The transverse-field Ising model on a square gyrobicupola, at Γ = 2

With Pauli matrices on 16 sites, H = C − Γ Σ Xᵢ and C = Σ J ZᵢZⱼ over 32 bonds:
J = −1 on the path 1–2–…–8, 1–8, 1–9, 1–16, 2–9, 2–13, 3–10, 3–13, 4–10, 4–14, 5–11, 5–14, 6–11, 6–15, 7–12, 7–15, 8–12, 8–16, 9–10, 9–12, 10–11, 11–12, 13–14, 13–16, 14–15, 15–16
Bound the lowest energy E₀.

Bounds are rounded outwards (lower ones down, upper ones up), and the values g(b) are rounded down before they are summed. Errors come from the printed bounds.

C is least, −32, in 2 configurations, such as all up. So −32 − 16×2 = −64 ≤ E₀ ≤ −32. Give each site half of its bonds' energy, of size at most ½Σ|J|. Xᵢ anticommutes with that, so E₀ ≥ −16×√(2² + 2²) ≥ −45.255.

No off-diagonal element is positive, so E₀ ≥ min Hψ/ψ over configurations, for any ψ > 0 (Barta). Take ψ = r^(C/2) with r = 0.7714. If flipping site i raises C by 2bᵢ, then Hψ/ψ = Σ g(bᵢ) with g(b) = −b/2 − 2×0.7714ᵇ, which is at least −2.709 at b = 4, −2.191 at 2, −2 at 0, −2.362 at −2, −3.649 at −4. The worst configuration at each value of C:
C | configurations | down spins of the worst | Hψ/ψ
−32 | 2 | {} | 16g(4) ≥ −43.344
−24 | 32 | {1} | 11g(4) + 4g(2) + g(−4) ≥ −42.212
−20 | 80 | {1,2} | 9g(4) + 4g(2) + g(0) + 2g(−2) ≥ −39.869
−16 | 596 | {3,9} | 8g(4) + 4g(2) + 2g(0) + 2g(−4) ≥ −41.734
−12 | 2064 | {1,3,9} | 6g(4) + 5g(2) + g(0) + 3g(−2) + g(−4) ≥ −39.944
−8 | 6248 | {3,9,11} | 5g(4) + 5g(2) + 2g(0) + g(−2) + 3g(−4) ≥ −41.809
−4 | 13,520 | {3,4,9,11} | 4g(4) + 4g(2) + 3g(0) + 2g(−2) + 3g(−4) ≥ −41.271
0 | 18,738 | {3,7,9,11} | 2g(4) + 6g(2) + 2g(0) + 2g(−2) + 4g(−4) ≥ −41.884
4 | 15,216 | {3,4,7,9,11} | g(4) + 5g(2) + 3g(0) + 3g(−2) + 4g(−4) ≥ −41.346
8 | 7272 | {4,8,9,11,13} | g(4) + 2g(2) + 6g(0) + 2g(−2) + 5g(−4) ≥ −42.06
12 | 1632 | {4,7,8,9,11,13} | g(2) + 7g(0) + 3g(−2) + 5g(−4) ≥ −41.522
16 | 136 | {4,8,9,11,13,15} | 6g(0) + 4g(−2) + 6g(−4) ≥ −43.342
So Barta's bound is E₀ ≥ −43.344.

The eigenvector certifies −40.20497 ≤ E₀ ≤ −40.20496. It has mean X ≈ 0.53, and weight ≈ 0.32 on the 2 minima of C. Optimized Barta and Rayleigh bounds, with sizes counted after symmetry, and errors from that upper end relative to the 8.20496 that it gains below −32:
  log ψ ∝ C (1 parameter): −43.332 (38%) and −39.011 (15%)
  a weight per bond (3 parameters): −42.902 (33%) and −39.033 (14%)
  + ZᵢZⱼ at distance 2 (8 parameters, 0.1 s): −41.387 (14%) and −39.916 (3.5%)
  + all ZᵢZⱼ (12 parameters): −41.098 (11%) and −40.004 (2.4%)
  + any function of each bᵢ (16 parameters, 0.2 s): −40.581 (4.6%) and −40.127 (0.95%)
Minimizing ⟨H⟩ subject only to ⟨O†O⟩ ≥ 0 needs no enumeration. It gives −40.980 (9.4%; 38 moments) with O spanned by 1 and single Paulis, −40.980 (9.4%; 100 moments) with bond ZZ too and −40.329 (1.5%; 785 moments, 2 s) with all bond strings.

The two simple lower bounds at other fields, each retuned:
Γ | anticommutation ≥ | r | Barta ≥ | E₀ ≤
0.25 | −32.25 | 0.44 | −32.16 | −32.12
1 | −35.78 | 0.6432 | −34.74 | −34.01
3 | −57.69 | 0.8378 | −55.65 | −51.58
10 | −163.17 | 0.9496 | −162.15 | −160.83